Zero-point energy of ¹¹⁵In¹⁶O⁻ from local energies

The ¹Σ⁺ state of ¹¹⁵In¹⁶O⁻, not rotating, is modelled in cm⁻¹ on the whole line by

H = −3.47 d²/dx² + V, V = 31810y² − 600y³ + 1200y⁴, y = 1 − e⁻ˣ < 1.

Here x = 1.7(r − 1.933) for a bond length r in Å, and the reduced mass 14.04 u gives the kinetic coefficient K = 3.47. V was fitted to CCSD(T)/def2-TZVPPD energies from 1.72 to 2.27 Å (rms error 2 cm⁻¹ about its unrounded minimum) and made to keep a single well outside that range; the rounded numbers define H.

Enclose the lowest eigenvalue E₀, and test the spectroscopic formulas for ¹¹⁵In¹⁶O⁻ against it. All claims are about this model, not about experiment.

Bounds, including any figure marked "at least", are rounded outwards (lower ones down, upper ones up). Slacks and percentages come from the printed numbers.

Expanding, V = 31810(x² − 1.019x³ + 0.6494x⁴ + …). Perturbation theory then gives levels Y₀₀ + ωₑ(v + ½) − ωₑxₑ(v + ½)², with ωₑ = 2√(3.47·31810) = 664.471820, ωₑxₑ = 3.374138 and Dunham's constant Y₀₀ = 0.057000.

A Morse curve D(y − η)² has levels (2v + 1)√(KD)(1 − η) − K(v + ½)². With D = 31744 and η = 4×10⁻⁵, V minus that curve is about −5.079×10⁻⁵ + 2.54y + 66y² − 600y³ + 1200y⁴, which is at least −0.022 (lowest at y = −0.016). So

E₀ ≥ √(3.47·31744)·0.99996 − 3.47/4 − 0.022 ≥ 330.98.

For A = d/dx + W(y), H = K A†A + U with U = V − KW² + K(1 − y)dW/dy, so E₀ ≥ min U. A linear W repeats the Morse comparison. A term wy² in W would cancel the −600y³ at w ≈ −0.903, and keeps U bounded below for |w| < √(1200/3.47) = 18.6. Take

W = −0.50942 + 95.77y − 0.9y²,
U ≈ 331.4214 + 0.01494y − 13.4y² − 1.821y³ + 1197y⁴.

U has minima 331.3835 at y = −0.075 and 331.3842 at y = 0.075, so E₀ ≥ 331.383. That removes 86% of the Morse bound's slack. It is still 0.066 under the best upper bound below, 331.4489361. In an uncertified grid solution the discarded K⟨A†A⟩ accounts for 3.4×10⁻⁵ cm⁻¹, and the rest is the mean of U above the bound.

From above, take φ = exp(−95.29x − 95.8e⁻ˣ). Integrating by parts, 191.6⟨yⁿ⁺¹⟩ = (1.02 − n)⟨yⁿ⟩ + n⟨yⁿ⁻¹⟩, so ⟨y⟩ = 0.005324, ⟨y²⟩ = 0.00521976238, ⟨y³⟩ = 2.8872×10⁻⁵ and ⟨y⁴⟩ = 8.1431×10⁻⁵. The kinetic energy is 3.47·95.29/2, and

E₀ ≤ ⟨H⟩ ≈ 165.328150 + 166.040641 − 0.017323 + 0.097717, at most 331.44919.

The local energy Hφ/φ ≈ 331.523 + 6.649y − 36.41y² − 600y³ + 1200y⁴ has variance σ² = 0.43893. Also V ≥ 31700y², which puts E₁ above 987.1. Temple's inequality, E₀ ≥ ⟨H⟩ − σ²/(E₁ − ⟨H⟩), then lowers ⟨H⟩ by 0.43893/(987.1 − 331.44919) ≈ 0.000669, to E₀ ≥ 331.44851.

Now multiply φ by a polynomial F(y). Any positive ψ gives Barta's bound E₀ ≥ min Hψ/ψ, which is the factorization with W = −ψ′/ψ; a linear program chooses F for it. Temple's bound uses the F of lowest energy (Ritz's). Each slack is the distance below 331.4489361, relative to the anharmonic shift |E₀ − ωₑ/2| = 0.787.

degree ≤ | Barta | slack | Temple | slack | Ritz (upper) | time
0 | 320.67 | 1370% | 331.44851 | 0.054% | 331.44919 | 200 ms
2 | 330.79 | 84% | 331.44853 | 0.052% | 331.44912 | 400 ms
4 | 331.403 | 5.8% | 331.4489358 | 3.8×10⁻⁵% | 331.4489362 | 500 ms
6 | 331.44859 | 0.044% | 331.4489360 | 1.3×10⁻⁵% | 331.4489361 | 1.2 s
8 | 331.448922 | 0.0018% | 331.4489360 | 1.3×10⁻⁵% | 331.4489361 | 1.3 s

Barta's certificate for degree ≤ 4 is F = 1 − 0.0005y + 0.0141y² + 0.3149y³ + 0.1y⁴. Its local energy dips to 331.4034 at y = −0.074 and 331.4039 at y = 0.069, while φ has an rms width of 0.072 in y. Sturm's theorem shows that neither F nor (H − 331.403)(Fφ)/φ has a root with y ≤ 1.

Barta's bound passes Temple's for φ alone at degree 6. For ¹¹⁵In¹⁶O⁻ the best enclosure is 331.4489360 ≤ E₀ ≤ 331.4489361 cm⁻¹. Hence ωₑ/2 = 332.236 is too high by at least 0.78, ωₑ/2 − ωₑxₑ/4 = 331.3924 is too low by at least 0.056 and ωₑ/2 − ωₑxₑ/4 + Y₀₀ = 331.449376 is too high by at least 0.00043.

Gaps and ratios use the printed bounds unless stated. Intermediate decimals and uncertified values are each rounded from full precision, but the tested formulas use the printed constants. The final lower bound is the table's at degree 6, and the worked certificates are lower rungs.